From D towards DQG, one inequality at a time: NaCH₂ with C–H at 1.6 Å, (5e, 5o)

The model geometry is planar C2v, with these bond lengths in Å: Na–C 2.25; each C–H 1.11. Angle: H1–C–H2 107°. From there C–H1 and C–H2 are set to 1.6 Å, the pieces moving rigidly. H is the Coulomb Hamiltonian of 5 electrons in the 5 natural orbitals of a ²B₁ CASSCF/def2-SVP solution, with 7 inner orbitals (5 a₁, 1 b₁, 1 b₂) kept full. This finite model is defined by its integrals in double precision, and its lower bounds say nothing about the continuum.

Orbitals (C2v labels; main atomic weights):
1 (b₂): σ(C–H); H 1s 56%, C 2p 44%
2 (a₁): σ(C–H); H 1s 49%, C 2p 43%
3 (b₁): C 2pπ
4 (a₁): σ*(C–H); H 1s 49%, C 2p 36%
5 (b₂): σ*(C–H); C 2p 55%, H 1s 44%

The determinant Φ with occupations |22100⟩ and unpaired spins up lies at −200.5619 hartree. E is H's lowest doublet eigenvalue, in millihartree (mEh) from there, and −E will be called the correlation energy. Starting from the D lower bound, how much does each short violated inequality of type Q or G buy?

Energy bounds are rounded outwards (lower ones down, upper ones up). The gaps and percentages that follow come from the printed numbers.

⟨H⟩ is linear in the one- and two-electron density matrices (the moments), so its minimum under conditions that every state obeys is a lower bound, here certified in interval arithmetic. The minimizing moments are called the optimum. With annihilators a, occupations n = a†a and their total N, ⟨B†B⟩ ≥ 0 for any linear combination B of monomials aa (D), a†a† (Q) or a†a (G). With S_z = S = 1/2, the sum rules are ⟨X(N↑ − 3)⟩ = ⟨X(N↓ − 2)⟩ = ⟨XS₊⟩ = 0 for X = 1 or a†a.

Full CI (19 ²B₁ functions) gives a state Ψ with the leading weights |22100⟩ 0.903, |11111⟩ 0.035, |20120⟩ 0.018, |02102⟩ 0.015, |21110⟩ 0.010, |02120⟩ 0.0080 and occupations 1.909, 1.909, 1.000, 0.102, 0.081. Ψ proves E ≤ −72.38 and is numerically exact, so a lower bound's gap to that is its own slack. D gives E ≥ −848.7, a gap of 1073% of the correlation energy, and DQG gives E ≥ −74.42 (2.8%, in 0.05 s). Each step below finds a few monomials that expose a violation in the last optimum, imposes the condition on all their combinations (a small block of its matrix), and minimizes again. Progress is given as a share of the way from D to DQG. Moments are uncertified, and those of the D optimum include the occupations 2.425, 2.396, 0.000, 0.104, 0.075.

Step 1. The optimum violates G on orbitals 1, 2 [σ(C–H)]. Take B₁ = a†₂↑a₁↓ and B₂ = a†₁↑a₂↓.
rounded mean of | Ψ | D
B₁†B₁ = n₁↓(1−n₂↑) = n₁↓ − n₁↓n₂↑ | 0.023 | 0.010
B₂†B₂ = (1−n₁↑)n₂↓ = n₂↓ − n₁↑n₂↓ | 0.024 | 0.002
B₁†B₂ = a†₁↓a₂↑a†₁↑a₂↓ = −a†₁↑a†₁↓a₂↓a₂↑ | −0.018 | 1.896
In the last column the cross term's size exceeds the Cauchy–Schwarz limit √(0.010×0.002) = 0.004. For B = B₁ − B₂, ⟨B†B⟩ = 0.010 + 0.002 − 2×1.896 = −3.780, against 0.083 in Ψ. Then E ≥ −583.0, up by 265.7, and 34% of the way.

Step 2. The optimum violates G on orbitals 1, 2 [σ(C–H)]. For B = a†₁↑a₂↑, B†B = (1−n₁↑)n₂↑ = n₂↑ − n₁↑n₂↑ has the mean 0.042 in Ψ, but −1.375 in that optimum. Then E ≥ −467.4, up by 115.6, and 49% of the way.

Step 3. The optimum violates G on orbitals 1, 2 [σ(C–H)] and 4, 5 [σ*(C–H)]. Take B₁ = a†₅↑a₄↑ and B₂ = a†₂↑a₁↑.
rounded mean of | Ψ | after step 2
B₁†B₁ = n₄↑(1−n₅↑) = n₄↑ − n₄↑n₅↑ | 0.052 | 0.559
B₂†B₂ = n₁↑(1−n₂↑) = n₁↑ − n₁↑n₂↑ | 0.040 | −0.205
B₁†B₂ = a†₄↑a₅↑a†₂↑a₁↑ = a†₂↑a†₄↑a₅↑a₁↑ | −0.012 | −0.834
The last column's −0.205 for B₂ is already impossible, and the cross term makes it worse. For B = B₁ + B₂, ⟨B†B⟩ = 0.559 − 0.205 − 2×0.834 = −1.314, against 0.068 in Ψ. Then E ≥ −422.9, up by 44.5, and 55% of the way.

Step 4. The optimum violates G on orbitals 1, 2 [σ(C–H)] and 4 [σ*(C–H)]. Take B₁ = a†₁↑a₄↑ and B₂ = a†₂↓a₁↓.
rounded mean of | Ψ | after step 3
B₁†B₁ = (1−n₁↑)n₄↑ = n₄↑ − n₁↑n₄↑ | 0.018 | 0.160
B₂†B₂ = n₁↓(1−n₂↓) = n₁↓ − n₁↓n₂↓ | 0.047 | 0.004
B₁†B₂ = a†₄↑a₁↑a†₂↓a₁↓ = −a†₂↓a†₄↑a₁↓a₁↑ | 0.004 | −0.802
In the last column the cross term's size exceeds the Cauchy–Schwarz limit √(0.160×0.004) = 0.025. For B = B₁ + B₂, ⟨B†B⟩ = 0.160 + 0.004 − 2×0.802 = −1.440, against 0.073 in Ψ. Then E ≥ −406.3, up by 16.6, and 57% of the way.

Step 5. The optimum violates G on orbital 1 [σ(C–H)]. For B = a†₁↑a₁↓, B†B = (1−n₁↑)n₁↓ = n₁↓ − n₁↑n₁↓ has the mean 0.019 in Ψ, but −0.512 in that optimum. Then E ≥ −373.8, up by 32.5, and 61% of the way.

Step 6. The optimum violates Q on orbitals 1, 2 [σ(C–H)]. For B = a†₁↓a†₂↑, B†B = (1−n₁↓)(1−n₂↑) = 1 − n₁↓ − n₂↑ + n₁↓n₂↑ has the mean 0.019 in Ψ, but −0.549 in that optimum. Then E ≥ −339.6, up by 34.2, and 66% of the way.

Step 7. The optimum violates G on orbitals 1, 2 [σ(C–H)] and 4, 5 [σ*(C–H)]. Take B₁ = a†₂↓a₄↓ and B₂ = a†₁↑a₅↑.
rounded mean of | Ψ | after step 6
B₁†B₁ = (1−n₂↓)n₄↓ = n₄↓ − n₂↓n₄↓ | 0.032 | 0.086
B₂†B₂ = (1−n₁↑)n₅↑ = n₅↑ − n₁↑n₅↑ | 0.028 | −0.042
B₁†B₂ = a†₄↓a₂↓a†₁↑a₅↑ = −a†₁↑a†₄↓a₅↑a₂↓ | 0.001 | −0.440
The last column's −0.042 for B₂ is already impossible, and the cross term makes it worse. For B = B₁ + B₂, ⟨B†B⟩ = 0.086 − 0.042 − 2×0.440 = −0.836, against 0.062 in Ψ. Then E ≥ −329.6, up by 10.0, and 67% of the way.

Step 8. The optimum violates G on orbitals 1 [σ(C–H)] and 3 [C 2pπ]. For B = a†₁↑a₃↓, B†B = (1−n₁↑)n₃↓ = n₃↓ − n₁↑n₃↓ has the rounded mean 0.000 in Ψ, but −0.346 in that optimum. Then E ≥ −325.9, up by 3.7, and 68% of the way.

Step 9. The optimum violates Q on orbitals 2 [σ(C–H)], 3 [C 2pπ] and 4 [σ*(C–H)]. Take B₁ = a†₃↑a†₄↓ and B₂ = a†₂↓a†₃↑.
rounded mean of | Ψ | after step 8
B₁†B₁ = (1−n₃↑)(1−n₄↓) = 1 − n₃↑ − n₄↓ + n₃↑n₄↓ | 0.011 | 0.130
B₂†B₂ = (1−n₂↓)(1−n₃↑) = 1 − n₂↓ − n₃↑ + n₂↓n₃↑ | 0.007 | −0.008
B₁†B₂ = (1 − n₃↑)a†₂↓a₄↓ | 0.000 | −0.365
The last column's −0.008 for B₂ is already impossible, and the cross term makes it worse. For B = B₁ + B₂, ⟨B†B⟩ = 0.130 − 0.008 − 2×0.365 = −0.608, against 0.018 in Ψ. Then E ≥ −322.0, up by 3.9, and 68% of the way.

Step 10. The optimum violates Q on orbitals 2 [σ(C–H)] and 3 [C 2pπ]. For B = a†₂↑a†₃↑, B†B = (1−n₂↑)(1−n₃↑) = 1 − n₂↑ − n₃↑ + n₂↑n₃↑ has the rounded mean 0.000 in Ψ, but −0.430 in that optimum. Then E ≥ −314.0, up by 8.0, and 69% of the way.

Some later steps, taken in the same way:
step | type | the block's lowest eigenvalue | E ≥ | of the way | gap over −E
15 | Q | −0.20 | −280.1 | 73% | 287%
20 | G | −0.14 | −261.2 | 76% | 261%
30 | G | −0.18 | −220.7 | 81% | 205%
40 | G | −0.077 | −187.4 | 85% | 159%

At step 10, withdrawing the block of step 1, 2, 3, 4, 5, 6, 7, 8, 9 or 10 would cost 102.6, 0.4, 25.3, 6.6, 33.3, 47.4, 21.9, 9.6, 9.2 or 8.0 mEh. After step 40, the whole matrices still have an eigenvalue of −0.26 in Q and −0.54 in G.